When does a Dirac level dive? Critical couplings of a Gaussian charge in two dimensions

In the continuum in two dimensions (ħ = c = 1, unit mass), the radial Dirac equations are G′ + κG/r = (1 + E − V)F and F′ − κF/r = (1 − E + V)G. Here V = −ζf, with f = erf(79r)/r. For κ = −1/2, 1/2 and −3/2, bound the ζ at which the lowest level reaches the lower continuum, E = −1. Errors are relative to that ζ.

Bounds are rounded outwards (lower ones down, upper ones up). Errors come from the printed numbers.

At E = −1, eliminating F leaves the form ∫[(G′ + κG/r)²/(ζf) + (2 − ζf)G²] dr, which is positive until the level dives. Completing the square with any y(r) gives ζ ≥ inf L, where L = (2 + y′ − 2κy/r)/((1 + y²)f). Setting the form to zero for a trial G, with averages in G², gives ζ ≤ (1 + √(1 + PK))/P, with P = ⟨f⟩ and K = ⟨(G′/G + κ/r)²/f⟩. From a simple start, and with coefficients from convex optimization, each step adds the term that does best and can be rounded and proved in interval arithmetic, with near ties going to the shorter formula. A few of the others, picked by rank, are compared with it, using unrounded and uncertified optima. The tables give L at a few radii, the lower bound's error, and the time to round and prove it. Errors are measured from the middle of a validated node count's interval.

Take κ = −1/2.
1. With y = 1, L = (2 + 1/r)/(2f) ≥ 0.527, tightest at r ≈ 0.025.
2. Adding ln(1 + 200r) removes 84% of the error. That gain would be 92% as large with 1/(0.05 + r) and 45% with r e^(−5r). The constant drops out. With y = 0.39 ln(1 + 200r), y′ + y/r = 0.39 ln(1 + 200r)/r + 78/(1 + 200r) and L ≥ 0.719, tightest at r ≈ 0.020 and 0.20.
3. Adding r/(0.0001 + r²) removes 33% of the error. That gain would be 95% as large with r e^(−100r) and under 1% with e^(−20r). With y = 0.383 ln(1 + 200r) − 0.002r/(0.0001 + r²), y′ + y/r = 0.383 ln(1 + 200r)/r + 76.6/(1 + 200r) − 40/(1 + 10000r²)² and L ≥ 0.731, tightest at r ≈ 0.013 and 0.21.
4. Adding r/(0.05 + r) removes 77% of the error. That gain would be 80% as large with r e^(−50r) and 6.0% with e^(−10r). With y = 0.656 ln(1 + 200r) − 0.00372r/(0.0001 + r²) − 1.238r/(0.05 + r), y′ + y/r = 0.656(ln(1 + 200r)/r + 200/(1 + 200r)) − 74.4/(1 + 10000r²)² − 49.52(1 + 10r)/(1 + 20r)² and L ≥ 0.7499, tightest at r ≈ 0.0077, 0.019, 0.063 and 0.38.
A node count gives 0.75542 < ζ < 0.75543.
step | L(0.004) | L(0.017) | L(0.058) | L(0.22) | L(1) | error | time
1 | 1.461 | 0.549 | 0.558 | 0.720 | 1.500 | 30% | 10 ms
2 | 1.130 | 0.726 | 0.740 | 0.720 | 0.844 | 4.8% | 40 ms
3 | 0.805 | 0.735 | 0.765 | 0.733 | 0.862 | 3.2% | 90 ms
4 | 0.8106 | 0.7504 | 0.7501 | 0.7528 | 0.7806 | 0.73% | 0.2 s
G = √r e^(−10r) has P ≈ 17.4357 and K = ⟨10²/f⟩ ≈ 10.0183, so ζ ≤ 0.818 (8.3%). G = √r e^(−4.8√r) has P ≈ 12.6094 and K = ⟨(2.4/√r)²/f⟩ ≈ 5.95096, so ζ ≤ 0.771 (2.1%).

Take κ = 1/2.
1. With y = −1, L = (2 + 1/r)/(2f) ≥ 0.527, tightest at r ≈ 0.025.
2. Adding 1/√r removes 75% of the error. That gain would be 89% as large with r/(0.005 + r). With y = 0.3 − 0.226/√r, y′ − y/r = −0.3/r + 0.339/r^(3/2) and L ≥ 0.81, tightest at r ≈ 0.017 and 0.15.
3. Adding r/√(0.0025 + r²) removes 61% of the error. That gain would be 76% as large with r/(0.01 + r²). With y = 2 − 0.412/√r − 1.2r/√(0.0025 + r²), y′ − y/r = −2/r + 0.618/r^(3/2) + 9600r²/(1 + 400r²)^(3/2) and L ≥ 0.867, tightest at r ≈ 0.012, 0.057 and 0.24.
A node count gives 0.9039 < ζ < 0.9040.
step | L(0.003) | L(0.013) | L(0.04) | L(0.15) | L(0.8) | error | time
1 | 1.916 | 0.601 | 0.540 | 0.650 | 1.300 | 42% | 20 ms
2 | 1.436 | 0.826 | 0.873 | 0.810 | 1.675 | 10% | 80 ms
3 | 1.096 | 0.870 | 0.883 | 0.884 | 1.329 | 4.1% | 0.1 s
G = r^(3/2) e^(−22r) has P ≈ 14.5257 and K = ⟨(2/r − 22)²/f⟩ ≈ 15.4029, so ζ ≤ 1.101 (22%). G = r^(3/2) e^(−10r^(1/3)) has P ≈ 7.89405 and K = ⟨(2/r − 10/(3r^(2/3)))²/f⟩ ≈ 4.93200, so ζ ≤ 0.928 (2.7%).

Take κ = −3/2.
1. With y = 1, L = (2 + 3/r)/(2f) ≥ 1.53, tightest at r ≈ 0.028.
2. Adding 1/(0.02 + r) removes 80% of the error. That gain would be 90% as large with ln(1 + 200r). With y = 1.3 − 0.026/(0.02 + r), y′ + 3y/r = 3.9/r − 1.3(3 + 100r)/(r(1 + 50r)²) and L ≥ 1.669, tightest at r ≈ 0.021 and 0.12.
A node count gives 1.7031 < ζ < 1.7032.
step | L(0.009) | L(0.024) | L(0.062) | L(0.17) | L(0.6) | error | time
1 | 2.20 | 1.54 | 1.56 | 1.67 | 2.10 | 10% | 20 ms
2 | 1.891 | 1.674 | 1.685 | 1.680 | 1.942 | 2.0% | 70 ms
G = r^(3/2) e^(−31r) has P ≈ 20.2109 and K = ⟨31²/f⟩ ≈ 62.0754, so ζ ≤ 1.803 (5.9%). G = r² e^(−16r^(1/3)) has P ≈ 14.4661 and K = ⟨(0.5/r − 16/(3r^(2/3)))²/f⟩ ≈ 39.0468, so ζ ≤ 1.714 (0.64%).

The local and trial bounds alone prove that κ = −1/2 dives before κ = 1/2, and prove that κ = 1/2 dives before κ = −3/2.